Raising a lower bound a few operators at a time: 5 electrons in 4 orbitals of the radical cation of vinyl acetate

C₄H₆O₂⁺, the radical cation of vinyl acetate (SMILES C=COC(C)=O, with its heavy atoms numbered from the left). Bond lengths in Å: C1–C2 1.34; C2–O3 1.33; C1–H7 1.09. We keep 5 electrons in 4 localized ROHF/6-31G orbitals of the doublet, and freeze the other 40. Filled in the mean field: 1 = σ(C1–H7), 2 = π(C2–O3). Half filled: 3 = π(C1–C2). Empty: 4 = σ*(C1–H7).

Let a_p and b_p remove an up and a down electron from orbital p, and E_pq = a_p†a_q + b_p†b_q. Then H = Σ h_pq E_pq + ½ Σ (pq|rs) (E_pq E_rs − δ_qr E_ps) is defined by these rounded integrals, with h_pq = h_qp and (pq|rs) = (qp|rs) = (rs|pq). Any others are set to zero. That can drop small repulsion integrals, apart from their mean field, which we add to h. With that and the rounding, this H is only a model of the active space. Energies are in millihartree.
h11 = −2453, h22 = −2225, h33 = −2003, h44 = −1505, h12 = 6, h13 = −18, h14 = −116, h23 = −6, h24 = −1, h34 = −14
(11|11) = 693, (11|22) = 214, (11|33) = 400, (11|44) = 641, (22|22) = 648, (22|33) = 307, (22|44) = 204, (33|33) = 428, (33|44) = 376, (44|44) = 657
(13|13) = 29, (14|14) = 155, (23|23) = 47, (34|34) = 17
(11|12) = 13, (11|13) = 34, (11|14) = 13, (11|23) = 35, (11|24) = −5, (22|12) = −3, (22|13) = −9, (22|14) = 17, (22|23) = −94, (22|24) = 6, (22|34) = 3, (33|12) = −3, (33|14) = 77, (33|23) = 34, (33|24) = 2, (33|34) = 13, (44|12) = 13, (44|13) = 37, (44|14) = −37, (44|23) = 32, (44|24) = −7, (44|34) = −5
(12|13) = 5, (12|14) = −4, (12|23) = −2, (13|14) = −8, (13|23) = −2, (13|34) = 14, (14|23) = 12, (14|24) = 7, (14|34) = 21, (23|34) = 2, (24|34) = 2

E₀ is the lowest energy of this finite-basis H for 5 electrons with total spin 1/2. ⟨H⟩ is linear in the moments γ_pq = ⟨E_pq⟩ and Γ(pq|rs) = ⟨E_pq E_rs⟩ − δ_qr γ_ps, the spin-free one- and two-electron reduced density matrices (RDMs). As H is real, we can take the state to be real, with γ_pq = γ_qp and Γ(pq|rs) = Γ(rs|pq) = Γ(qp|sr). Minimizing ⟨H⟩ over all values of the moments that meet a chosen set of necessary conditions is a semidefinite program, and gives a lower bound (the variational 2-RDM method, or bootstrap).

Our operators are the excitations E_pq, the triplet excitations M_pq = √6 b_p†a_q, the singlet pairs S_pq = b_q a_p + b_p a_q, the triplet pairs T_pq = √6 a_q a_p, the hole pairs S† and T†, and c_p = √2 a_p and c†. The square roots only clear fractions. Averaging a state over all directions of its spin leaves γ and Γ unchanged, so we always do so, for trial states too. Then γ and Γ determine the averages of our operators' products. Normal ordering gives
⟨E_pq†E_rs⟩ = δ_pr γ_qs + Γ(qp|rs)
⟨M_pq†M_rs⟩ = 3δ_pr γ_qs − Γ(qp|rs) − 2Γ(qs|rp)

The N-representability conditions that we impose are:
- Sum rules, two for the number of electrons and one for the total spin: Σ γ_pp = 5, Σ_r Γ(pq|rr) = 4γ_pq and Σ Γ(pq|qp) = −4.
- Box bounds: 0 ≤ γ_pp ≤ 2, 0 ≤ Γ(pp|qq) ≤ 4, and any other γ is within ±1 and Γ within ±2.
- ⟨A†A⟩ ≥ 0 for each single operator A above.
- The square O†O has ⟨O†O⟩ ≥ 0 for every real combination O of the operators in a chosen basis, so that their moment matrix ⟨A†B⟩ is positive semidefinite. It has a block for each type of operator, and the constant 1 counts as type E. Complete blocks give the P (S, T), Q (S†, T†) and G (E, M) conditions.

This H is small enough to diagonalize, so we do that first. To make a trial state, we take the main kets of the exact lowest state, and optimize and round their amplitudes. This trial state, which we don't normalize, gives an upper bound. In its kets, pq creates the singlet pair a_p†b_q† + a_q†b_p†, pp creates a_p†b_p†, and a lone p creates a_p†.
ψ = 500|11 22 3⟩ − 44|22 44 3⟩ + 9|22 34 1⟩ + 7|22 44 1⟩ + 4|14 33 2⟩ − 3|22 33 4⟩ + 2|12 44 3⟩
Its energy is U ≈ −7838.471, and its correlation energy, counted from its first ket, is 14.5. The orbitals hold 1.98, 2.00, 1.00 and 0.02 electrons. By the gap we mean U minus the lower bound, and by a gain or loss a rise or fall of the lower bound. We also solve with complete blocks beforehand, and use that bound and E₀ to judge our progress and decide when to stop.

We start with these operators in the basis:
Complete blocks: S, S†, T†
The bound is then −7842.38.

At each step we look for single operators or small groups that would rule out the current minimizer, and shortlist them, mainly by cheap estimates that use ψ. We try each candidate by solving again, and keep the one that raises the bound most per operator. Those that we show or work through are picked afterwards: the winner, and a sample that favours large gains and violations. Choices are made before rounding, and ties or very near ties are broken arbitrarily. Gains, losses and computed bounds follow from the rounded gaps, so a very small gain or loss shows as zero. Moments, matrix entries, weights and other diagnostics are each rounded from unrounded values, so they can disagree in the last digits, or show as zero when small. Numbers are computed in floating point unless they are called proved. Proved bounds are rounded outwards, and the windows between them come from the printed numbers, as do percentages. By the minimizer we mean the optimal moments, taken near their analytic centre if they aren't unique.

The dual solution is a certificate: it writes ⟨H⟩ as the bound plus nonnegative terms, such as weighted squares. A term's slack is its value in ψ, so the slacks add up to the gap and show where the bound, or ψ, falls short. In a tight certificate, an operator's square can therefore have a large weight only if the operator nearly annihilates ψ. A certificate's split into squares isn't unique, so squares that we quote in different places can come from different splits. If a square averages to −v at the minimizer, forcing it up to zero should raise the bound by about kv²/2, where k is its stiffness. A new operator often gains more than that, since it allows other squares too. One extra solve gives the stiffness of every square: 1/k = gᵀ(∇²Φ)⁻¹g, where g is the gradient of that average with respect to the independent moments, and Φ = −μ Σ log det is the interior-point solver's barrier, summed over the blocks and scalar inequalities, at the central path's point with μ = gap/200.

Step 1. The gap is 3.91. We try 22 candidates, and show 8.
Terms with most slack, taking at most one from each block: the square of S13† + 0.3 S24† + 0.25 S12† + 0.12 S23† + … with weight 72 has 1.1; the square of T12† − 0.13 T14† + 0.08 T23† − 0.07 T34† + … with weight 79 has 1.0.
(a) The minimizer has Γ(14|23) = −0.141 (−0.02 in ψ; coefficient 24 in ⟨H⟩, counting every term with this moment), γ11 = 1.98, γ33 = 1.006, γ44 = 0.019, Γ(14|14) = −0.189, Γ(14|32) = −0.001, Γ(14|41) = 0.000 and Γ(23|32) = −1.000. For O = E23 + 0.9 E14 + 0.2 E41,
⟨O†O⟩ = [γ33 + Γ(23|32)] + 0.81[γ44 + Γ(14|41)] + 0.04[γ11 + Γ(14|41)] + 1.8Γ(14|32) + 0.4Γ(14|23) + 0.36Γ(14|14) = 0.006 + 0.015 + 0.079 − 0.002 − 0.056 − 0.068 = −0.026, against 0.026 in ψ.
Adding E14, E23 and E41 would give the enlarged matrix the lowest eigenvalue −0.016, whose eigenvector's square has stiffness 15000, which suggests a gain of 1.9. They gain 1.05.
(b) The minimizer has Γ(11|23) = 0.06 (0.00 in ψ; coefficient 70 in ⟨H⟩). For A = M11 and B = M23,
⟨A†A⟩ = 3γ11 − 3Γ(11|11) = 0.000
⟨A†B⟩ = −Γ(11|23) − 2Γ(12|31) = −0.012, ⟨B†B⟩ = 3γ33 − 2Γ(22|33) − Γ(23|32) = 0.018
So O = A + 0.5B has ⟨O†O⟩ = −0.0075, against 0.0025 in ψ.
Adding M11 and M23 would give eigenvalue −0.0058 and stiffness 26000, so we expect 0.44. They gain 0.34.
Gains from other candidates: E14, E32 and E41 → 1.00; E21 and E31 → 0.04; E31 and E34 → 0.36; M11, M14 and M33 → 0.01; M11 and M21 → 0.01; M14, M33 and M41 → 0.71.
We keep E14, E23 and E41. To see why E14 and E41 go together, note that E14|22 44 3⟩ = E41|11 22 3⟩. These kets have amplitudes −44 and 500 in ψ, so they cancel in E14 + 0.088 E41. Its square averages to 0.00084 in ψ, against 0.016 for E14 alone. The new certificate has E41 in the square of E23 + 0.97 E14 + 0.12 E41, with weight 65, and its cross terms with E41 supply 16 of the coefficient 24 of Γ(14|23) in ⟨H⟩.

Step 2. The gap is 2.863. We try 23 candidates, and show 8.
The off-diagonal moments that lower the minimizer's energy most, relative to ψ, are Γ(22|23) = 0.011 (0.000 in ψ; coefficient −188 in ⟨H⟩), Γ(14|14) = −0.187 (−0.174 in ψ; coefficient 155 in ⟨H⟩) and Γ(13|34) = −0.09 (−0.02 in ψ; coefficient 28 in ⟨H⟩).
The minimizer has Γ(44|44) = 0.0184 (0.0158 in ψ). For A = M44 and B = M22,
⟨A†A⟩ = 3γ44 − 3Γ(44|44) = 0
⟨A†B⟩ = −Γ(22|44) − 2Γ(24|42) = 0.0024, ⟨B†B⟩ = 3γ22 − 3Γ(22|22) = 0.008
So O = A − 0.3B has ⟨O†O⟩ = −0.00072, against 0.0025 in ψ.
Adding M22 and M44 would give eigenvalue −0.00068 and stiffness 120000, so we expect 0.028. They gain 0.064.
Other candidates:
add | lowest eigenvector of the enlarged matrix | eigenvalue −v | eigenvector's square in ψ | k | kv²/2 | gain
E13 | 0.7 E23 + 0.7 E14 − 0.2 E13 + 0.08 E41 | −0.00048 | 0.0014 | 140000 | 0.016 | 0.043
E21, E31, E34 | 0.8 E34 + 0.6 E21 + 0.09 E31 + 0.07 E23 + … | −0.0051 | 0.0074 | 50000 | 0.65 | 0.479
E24 | 0.8 E24 + 0.5 E23 + 0.4 E14 + 0.06 E41 | −0.00024 | 0.00063 | 37000 | 0.001 | 0.002
E32 | E14 + 0.2 E23 + 0.1 E41 + 0.06 E32 | −0.0027 | 0.0025 | 55000 | 0.20 | 0.209
M14, M33, M41 | M14 − 0.09 M41 − 0.06 M33 | −0.0084 | 0.0057 | 30000 | 1.1 | 0.745
M14, M44 | M44 + 0.1 M14 | −0.00052 | 0.0019 | 150000 | 0.020 | 0.038
M41, M44 | M44 + 0.01 M41 | −0.00060 | 0.0019 | 140000 | 0.025 | 0.046
We keep M14, M33 and M41. Note that M14|22 44 3⟩ = −M41|11 22 3⟩. These kets have amplitudes −44 and 500 in ψ, so they cancel in M14 − 0.088 M41. Its square averages to 0.0018 in ψ, against 0.048 for M14 alone. The new certificate has M41 in the square of M14 − 0.09 M41 − 0.05 M33, with weight 138, and its cross terms with M41 supply 72 of the coefficient 155 of Γ(14|14) in ⟨H⟩.

Step 3. The gap is 2.118. We try 33 candidates, and show 10.
Slack in each block or other part of the certificate, leaving out any that rounds to zero: single operators 0.25, E 0.16, M 0.48, S 0.38, S† 0.50, T† 0.35.
Terms with most slack: the square of M14 − 0.09 M41 − 0.05 M33 with weight 138 has 0.5; the square of S13† − 0.87 S11† − 0.86 S24† + 0.85 S23† + … with weight 12 has 0.28.
(a) The minimizer has Γ(24|43) = −0.0036 (−0.0002 in ψ; coefficient 4 in ⟨H⟩) and Γ(44|44) = 0.0178 (0.0158 in ψ). For A = M44 and B = M23,
⟨A†A⟩ = 3γ44 − 3Γ(44|44) = 0
⟨A†B⟩ = −Γ(23|44) − 2Γ(24|43) = 0.0090, ⟨B†B⟩ = 3γ33 − 2Γ(22|33) − Γ(23|32) = 0.007
So O = A − 0.7B has ⟨O†O⟩ = −0.0092, against 0.0020 in ψ.
Adding M23 and M44 would give eigenvalue −0.0069 and stiffness 760, so we expect 0.018. They gain 0.076, and separately they gain 0.025 and 0.032.
(b) The minimizer has Γ(14|23) = −0.07 (−0.02 in ψ; coefficient 24 in ⟨H⟩). For A = E14, B = E41, C = E32 and D = E43,
⟨A†A⟩ = γ44 + Γ(14|41) = 0.0178
⟨A†B⟩ = Γ(14|14) = −0.1746, ⟨B†B⟩ = γ11 + Γ(14|41) = 1.98
⟨A†C⟩ = Γ(14|23) = −0.066, ⟨B†C⟩ = Γ(14|32) = 0.00, ⟨C†C⟩ = γ22 + Γ(23|32) = 1.00
⟨A†D⟩ = Γ(14|34) = −0.032, ⟨B†D⟩ = γ13 + Γ(14|43) = 0.01, ⟨C†D⟩ = Γ(23|43) = 0.00, ⟨D†D⟩ = γ33 + Γ(34|43) = 0.99
So O = A + 0.1B + 0.07C + 0.03D has ⟨O†O⟩ = −0.0026, against 0.0039 in ψ.
Adding E32 and E43 would give eigenvalue −0.0037 and stiffness 34000, so we expect 0.23. They gain 0.263, and separately they gain 0.138 and 0.098.
Gains from other candidates: E31 → 0.043; E32, E34 and E43 → 0.354; E34 → 0.053; M21 → 0.069; M23 → 0.025; M31 → 0.341; M31 and M43 → 0.743; M43 → 0.402.
We keep M43, which moves an electron from π(C1–C2) to σ*(C1–H7) and flips its spin.

Step 4. The gap is 1.716. We try 31 candidates, and show 9.
(a) The minimizer has Γ(13|34) = −0.055 (−0.021 in ψ; coefficient 28 in ⟨H⟩) and Γ(13|14) = 0.032 (0.006 in ψ; coefficient −16 in ⟨H⟩). For A = M14, B = M41, C = M33 and D = M31,
⟨A†A⟩ = 3γ44 − 2Γ(11|44) − Γ(14|41) = 0.0513
⟨A†B⟩ = −3Γ(14|14) = 0.5202, ⟨B†B⟩ = 3γ11 − 2Γ(11|44) − Γ(14|41) = 5.95
⟨A†C⟩ = −2Γ(13|34) − Γ(14|33) = 0.124, ⟨B†C⟩ = −2Γ(13|34) − Γ(14|33) = 0.12, ⟨C†C⟩ = 3γ33 − 3Γ(33|33) = 2.99
⟨A†D⟩ = −3Γ(13|14) = −0.097, ⟨B†D⟩ = −2Γ(11|34) − Γ(13|41) = −0.01, ⟨C†D⟩ = 3γ13 − 3Γ(13|33) = 0.00, ⟨D†D⟩ = 3γ11 − 2Γ(11|33) − Γ(13|31) = 2.97
So O = A − 0.09B − 0.04C + 0.03D has ⟨O†O⟩ = −0.0015, against 0.0040 in ψ.
Adding M31 would give eigenvalue −0.0031 and stiffness 70000, so we expect 0.34. It gains 0.341.
(b) The minimizer has Γ(14|23) = −0.07 (−0.02 in ψ; coefficient 24 in ⟨H⟩). For A = E14, B = E41 and C = E32,
⟨A†A⟩ = γ44 + Γ(14|41) = 0.0173
⟨A†B⟩ = Γ(14|14) = −0.173, ⟨B†B⟩ = γ11 + Γ(14|41) = 1.98
⟨A†C⟩ = Γ(14|23) = −0.068, ⟨B†C⟩ = Γ(14|32) = 0.00, ⟨C†C⟩ = γ22 + Γ(23|32) = 1.00
So O = A + 0.1B + 0.07C has ⟨O†O⟩ = −0.0021, against 0.0038 in ψ.
Adding E32 would give eigenvalue −0.0029 and stiffness 31000, so we expect 0.13. It gains 0.175.
Gains from other candidates: E21, E24 and E34 → 0.158; E24, E32 and E34 → 0.346; E24 and E34 → 0.154; M13 → 0.156; M23 and M44 → 0.062; M24 → 0.291; M42 → 0.157.
We keep M31, which moves an electron from σ(C1–H7) to π(C1–C2) and flips its spin. The new certificate has M31 in the square of M14 − 0.09 M41 − 0.03 M33 + 0.011 M31 + …, with weight 218, and its cross terms with M31 supply −15 of the coefficient −16 of Γ(13|14) in ⟨H⟩.

Step 5. The gap is 1.375. We try 30 candidates, and show 8.
Terms with most slack: the square of T24† + 0.76 T23† − 0.66 T12† + 0.48 T13† + … with weight 26 has 0.23; the square of M14 − 0.09 M41 − 0.03 M33 + … with weight 218 has 0.22.
(a) The minimizer has Γ(24|43) = −0.007 (0.000 in ψ; coefficient 4 in ⟨H⟩). For A = M44 and B = M23,
⟨A†A⟩ = 3γ44 − 3Γ(44|44) = 0
⟨A†B⟩ = −Γ(23|44) − 2Γ(24|43) = 0.017, ⟨B†B⟩ = 3γ33 − 2Γ(22|33) − Γ(23|32) = 0.009
So O = A − 0.8B has ⟨O†O⟩ = −0.021, against 0.0020 in ψ.
Adding M23 and M44 would give eigenvalue −0.014 and stiffness 430, so we expect 0.042. They gain 0.050, and separately they gain 0.002 and 0.014.
(b) The minimizer has Γ(14|23) = −0.07 (−0.02 in ψ; coefficient 24 in ⟨H⟩). For A = E14, B = E41 and C = E32,
⟨A†A⟩ = γ44 + Γ(14|41) = 0.0169
⟨A†B⟩ = Γ(14|14) = −0.174, ⟨B†B⟩ = γ11 + Γ(14|41) = 1.98
⟨A†C⟩ = Γ(14|23) = −0.068, ⟨B†C⟩ = Γ(14|32) = 0.00, ⟨C†C⟩ = γ22 + Γ(23|32) = 1.00
So O = A + 0.1B + 0.07C has ⟨O†O⟩ = −0.0027, against 0.0038 in ψ.
Adding E32 would give eigenvalue −0.0031 and stiffness 28000, so we expect 0.13. It gains 0.189.
Gains from other candidates: E24 and E34 → 0.117; M11 → 0.007; M21 → 0.005; M24 → 0.122; M34 → 0.082; M42 → 0.147.
We keep E32, which moves an electron from π(C2–O3) to π(C1–C2). The new certificate has E32 in the square of E14 + 0.58 E23 + 0.1 E41 + 0.04 E32, with weight 87, and its cross terms with E32 supply 7.8 of the coefficient 24 of Γ(14|23) in ⟨H⟩.

Step 6. The gap is 1.186. We try 29 candidates, and show 8.
add | eigenvector | −v | in ψ | k | kv²/2 | gain
E13 | 0.8 E23 + 0.5 E14 − 0.3 E13 + 0.07 E41 + … | −0.00031 | 0.0011 | 89000 | 0.004 | 0.009
E43 | 0.9 E14 + 0.5 E23 + 0.09 E41 + 0.024 E43 + … | −0.00056 | 0.0012 | 470000 | 0.074 | 0.060
M23 | M14 − 0.2 M23 − 0.08 M41 − 0.04 M33 + … | −0.00023 | 0.0015 | 18000 | <0.001 | 0.002
M23, M44 | 0.7 M44 − 0.7 M23 + 0.03 M14 + … | −0.016 | 0.0010 | 320 | 0.041 | 0.051
M24 | 0.7 M24 + 0.7 M14 − 0.07 M41 − 0.03 M33 + … | −0.0043 | 0.0016 | 13000 | 0.12 | 0.117
M42 | M14 − 0.09 M41 − 0.03 M33 − 0.015 M42 + … | −0.0013 | 0.0018 | 120000 | 0.10 | 0.151
T14, T24 | T14 + 0.08 T24 | −0.00030 | 0.0016 | 89000 | 0.004 | 0.005
T14, T24, T34 | T14 + 0.1 T34 + 0.06 T24 | −0.00053 | 0.0011 | 75000 | 0.011 | 0.014
We keep M42, which moves an electron from π(C2–O3) to σ*(C1–H7) and flips its spin. The new certificate has M42 in the square of M14 − 0.09 M41 − 0.03 M33 − 0.007 M42 + …, with weight 235, and its cross terms with M42 supply 10 of the coefficient 14 of Γ(14|24) in ⟨H⟩.

Step 7. The gap is 1.035. We try 27 candidates, and show 9.
Slack by part: single operators 0.12, E 0.14, M 0.24, S 0.12, S† 0.26, T† 0.16.
add | eigenvector | −v | in ψ | k | kv²/2 | gain
E24, E34 | 0.9 E24 + 0.5 E34 + 0.2 E14 + 0.1 E23 + … | −0.0041 | 0.0020 | 2600 | 0.022 | 0.055
E43 | 0.9 E14 + 0.4 E23 + 0.09 E41 + 0.03 E43 + … | −0.00070 | 0.0012 | 430000 | 0.11 | 0.079
M11 | 0.8 M11 + 0.6 M14 − 0.06 M41 + … | −0.0010 | 0.0022 | 26000 | 0.013 | 0.022
M21 | 0.9 M14 − 0.4 M21 − 0.08 M41 − 0.03 M33 + … | −0.00030 | 0.00082 | 12000 | 0.001 | 0.003
M23 | 0.9 M14 − 0.3 M23 − 0.08 M41 − 0.03 M33 + … | −0.00040 | 0.0012 | 10000 | 0.001 | 0.003
M23, M44 | 0.7 M44 − 0.7 M23 + 0.04 M14 + … | −0.016 | 0.0010 | 380 | 0.049 | 0.058
M34 | M14 + 0.3 M34 − 0.09 M41 − 0.03 M33 + … | −0.0015 | 0.0026 | 85000 | 0.10 | 0.147
M44 | 0.9 M44 − 0.4 M14 + 0.04 M41 + … | −0.00044 | 0.0019 | 87000 | 0.008 | 0.015
T14, T34 | T14 + 0.1 T34 | −0.00037 | 0.0012 | 92000 | 0.006 | 0.015
We keep M34, which moves an electron from σ*(C1–H7) to π(C1–C2) and flips its spin. Since M34 takes an electron from the nearly empty σ*(C1–H7), it nearly annihilates ψ, and its square averages to only 0.024 there. The new certificate has M34 in the square of M14 + 0.1 M34 − 0.09 M41 − 0.03 M33 + …, with weight 241, and its cross terms with M34 supply 13 of the coefficient 42 of Γ(14|34) in ⟨H⟩.

With 11 operators added, the bound is −7839.359 and the gap is 0.888. We stop here, because little is left to gain in this way.

To judge what completing one block would gain, we can add up kv²/2 over the negative eigenvectors that it would have at the last minimizer:
block | lowest eigenvalue | Σ kv²/2 | gain
E | −0.0021 | 0.028 | 0.199
M | −0.0070 | 0.045 | 0.144
T | −0.00062 | 0.006 | 0.011
Completing every block, which gives all of P, Q and G, would leave a gap of 0.573. Adding the T1 and T2 conditions as well, ⟨O†O + OO†⟩ ≥ 0 for every cubic O, would leave 0.076.

To see which of the first 6 choices still matter, we take each out of the final basis in turn:
operators | gain when added | loss if removed now
E14, E23, E41 | 1.05 | 1.332
M14, M33, M41 | 0.745 | 1.766
M43 | 0.402 | 0.510
M31 | 0.341 | 0.260
E32 | 0.189 | 0.207
M42 | 0.151 | 0.199

Every eigenstate is also stationary, with ⟨[H, E_pq]⟩ = 0, which is linear in the same moments.
This is what the most violated of these conditions would have gained at step 1, where the gap was 3.91 and our choice gained 1.05:
condition | value at the minimizer | gain
⟨[H, E14]⟩ = 0 | 7.6 | 0.02
⟨[H, E23]⟩ = 0 | −1.9 | 0.01
⟨[H, E24]⟩ = 0 | 0.75 | 0.00
⟨[H, E34]⟩ = 0 | −1.8 | 0.00
Imposing them for all p and q gains 0.03 at that step, 0.015 with the final basis, and 0.000 with complete blocks.

A cheaper search takes the candidate with the highest score per operator at each step, without trying the others. Let −v be the lowest eigenvalue that the candidate's block would have at the minimizer, and s the average in ψ of that eigenvector's square. To offset the factors √6, we divide the violations in blocks M, T and T† by 3 before comparing them. From the same start, each score picks up to 11 operators, and stops sooner if it finds no candidate that fits. These are its picks, and the gap after each:
By the violation v: E14, E23, E32 and E41 → 2.654; E21, E31 and E34 → 2.338; E24 → 2.306; M14, M33 and M41 → 1.734.
By the relative violation v/(v + s): E21 and E24 → 3.85; E44 → 3.84; M11 and M23 → 3.50; M24 → 3.47; M14 → 3.43; M44 → 3.38; M33 and M41 → 2.744; M43 → 2.328.
By their product v²/(v + s): E14, E23, E32 and E41 → 2.654; M14, M23, M33 and M41 → 1.961; M44 → 1.911; M11 → 1.791; E43 → 1.689.
By the estimate kv²/2, capped at gap × v/(v + s): E14, E23 and E41 → 2.863; M14, M33 and M41 → 2.118; M43 → 1.716; M31 → 1.375; E32 → 1.186; M24 → 1.069; E43 → 0.999.
The search above left 0.888 after 11 operators.

The sum-of-squares certificate for the conditions that we chose, rounded to rational numbers and verified in exact arithmetic, proves E₀ ≥ −7839.359. These are some of its main squares:
weight | operator | slack
272 | S14 − 0.19 S44 + 0.17 S34 + 0.07 S24 + … | 0.08
241 | M14 + 0.1 M34 − 0.09 M41 − 0.03 M33 + … | 0.22
112 | S14† − 0.23 S11† − 0.11 S24† − 0.09 S13† + … | 0.03
99 | E14 + 0.5 E23 + 0.1 E41 + 0.04 E32 | 0.14
76 | S33† − 0.26 S13† + 0.1 S11† + … | 0.003
6.2 | S44 + 0.6 S33 + 0.09 S11 + 0.07 S34 + … | 0.002
Since S14 takes an electron from the nearly empty σ*(C1–H7), it nearly annihilates ψ, and its square averages to only 0.0008 there.

With the trial state, we have proved −7839.359 ≤ E₀ ≤ −7838.470, a window of 0.889, or 6.1% of ψ's correlation energy. Our earlier diagonalization gave E₀ ≈ −7838.546, so the lower bound is off by 0.813 and the upper by 0.076.